A donor in a parabolic well

The confinement has ω_z = 0.25. In effective atomic units and without spin, H = ½p² + 0.03125z² − 1/r. Enclose E, the second level with L_z = m = 1 and odd parity under z → −z, in the 3D continuum.

Bounds, including intermediate ones, are rounded outwards (lower ones down, upper ones up). Gaps and percentages come from the printed numbers.

Expanded, H = H₀ − 1/r with H₀ = ½p² + 0.03125z². Its spectrum in the sector starts at E₀ = 1.5·0.25 = 0.375.

Dropping the harmonic terms leaves the Coulomb level n = 4, so E ≥ −1/32. Giving 0.18p² to the attraction puts its level n = 4 at −0.03125/0.36. Then H₀ − 0.18p² starts at 0.375·√0.64 ≥ 0.30000. Together, E ≥ 0.21319.

To prove E ≥ ε, show that H − ε has at most one negative eigenvalue. For a share t of the kinetic energy, write H − ε = [t(p² + λ²)/2 − 1/r] + W. The bracket is diagonal in the Sturmians, which are Coulomb functions with the common exponent λ and ⟨1/r⟩ = 1. Its entries are tλn − 1, with n = radial nodes + ℓ + 1, so only the first few are negative. If W ≥ 0, then W ≥ WP(PWP)⁻¹PW for any projector P (Aronszajn), and with P on a few Sturmians that leaves a finite matrix. For one function φ, with w = ⟨s, Wφ⟩ on each Sturmian s, the determinant changes sign, so that one negative eigenvalue is lifted, if ⟨φ, Wφ⟩ + Σw²/(tλn − 1) < 0. Sturmians left out of a table have w = 0.

Take t = 0.33, λ = 0.7 and ε = 0.226. Then H₀ − 0.165p² starts at 0.375·√0.67 ≥ 0.30695. That is at least ε + tλ²/2 = 0.30685, so W ≥ 0. For the single Sturmian φ with nℓ = 4d,
  Wφ = [1.876/r − 0.471 + 0.03125z²]φ.
The table has each operator's element between s and φ at λ = 1. By scaling, w is their sum with the weights −0.471/0.7 ≈ −0.67286 and 0.03125/0.7³ ≈ 0.091108, plus 1.876 for s = φ.
s (nℓ) | overlap | z² | w | tλn − 1 | w²/(tλn − 1)
3d | −√6/2 | −9√6 | −1.184 | −0.307 | −4.566
4d | 4 | 54 | 4.104 | −0.076 | −221.6
5d | −√14/2 | −108√14/7 | −4.001 | 0.155 | 103.3
5g | 0 | −50√21/7 | −2.982 | 0.155 | 57.37
6d | 0 | 45√21/7 | 2.684 | 0.386 | 18.66
6g | 0 | 16√210/7 | 3.018 | 0.386 | 23.60
7d | 0 | −9√21/7 | −0.5368 | 0.617 | 0.4670
7g | 0 | −2√1155/7 | −0.8847 | 0.617 | 1.269
The last column and ⟨φ, Wφ⟩ = 4.104 add up to −17 < 0. That lifts one of the two negative eigenvalues, so E ≥ 0.226.

Now P takes all Sturmians with n ≤ N. The upper bound is Rayleigh–Ritz's in the same shells, with its own λ, and both are checked in interval arithmetic.
N | functions | λ | t | lower | upper | gap/binding | seconds, given λ
4 | 2 | 0.85 | 0.24 | 0.240 | 0.77 | 8.9 | 0.008
5 | 4 | 0.75 | 0.25 | 0.254 | 0.56 | 5.2 | 0.009
7 | 9 | 0.75 | 0.21 | 0.274 | 0.43 | 2.6 | 0.008
9 | 16 | 1 | 0.122 | 0.290 | 0.371 | 1.4 | 0.01
12 | 30 | 1.2 | 0.081 | 0.300 | 0.346 | 0.78 | 0.01
16 | 56 | 1 | 0.099 | 0.3061 | 0.327 | 0.35 | 0.01
22 | 110 | 1.2 | 0.069 | 0.3109 | 0.3179 | 0.12 | 0.02
30 | 210 | 1.5 | 0.045 | 0.3145 | 0.31595 | 0.024 | 0.06
42 | 420 | 1.5 | 0.045 | 0.315665 | 0.3157218 | 9.6e-4 | 0.2
53 | 676 | 2 | 0.027 | 0.3157125 | 0.3157157 | 5.4e-5 | 0.7
The binding energy obeys 0.0592843 ≤ E₀ − E ≤ 0.0592875, and relative gaps use its lower end. The earlier lower bounds fall short of the best upper one by 585% (free atom), 173% (shared kinetic energy) and 151% (one-function projection).

Keeping only the lowest angular momenta, at N = 30 and the same λ, with t searched afresh:
max ℓ | its weight in ψ at N = 53 (uncertified) | lower | upper
2 | 0.2039 | 0.216 | 0.67
4 | 0.2027 | 0.256 | 0.49
6 | 0.2136 | 0.280 | 0.407
8 | 0.1608 | 0.294 | 0.367
10 | 0.1006 | 0.300 | 0.346

The best Ritz function's moments (uncertified) are ⟨1/r⟩ ≈ 0.104, ⟨x² + y²⟩ ≈ 166 and ⟨z²⟩ ≈ 5.89.

Other levels, bounded the same way:
sector | level | lower | upper | level − E ≥ | ≤
m = 0, even in z | 1 | −0.472891 | −0.472885 | −0.788607 | −0.788597
m = 0, odd in z | 1 | 0.090345 | 0.090362 | −0.225371 | −0.225350
m = 1, even in z | 1 | −0.046036 | −0.046034 | −0.361752 | −0.361746
m = 1, odd in z | 1 | 0.242134 | 0.242135 | −0.073582 | −0.073577

Varying a factor on the confining frequencies:
factor | E₀ | binding at least | at most
0.3 | 0.1125 | 0.050444 | 0.050445
0.7 | 0.2625 | 0.056696 | 0.056703
1 | 0.375 | 0.059284 | 0.059288
1.4 | 0.525 | 0.06159 | 0.06202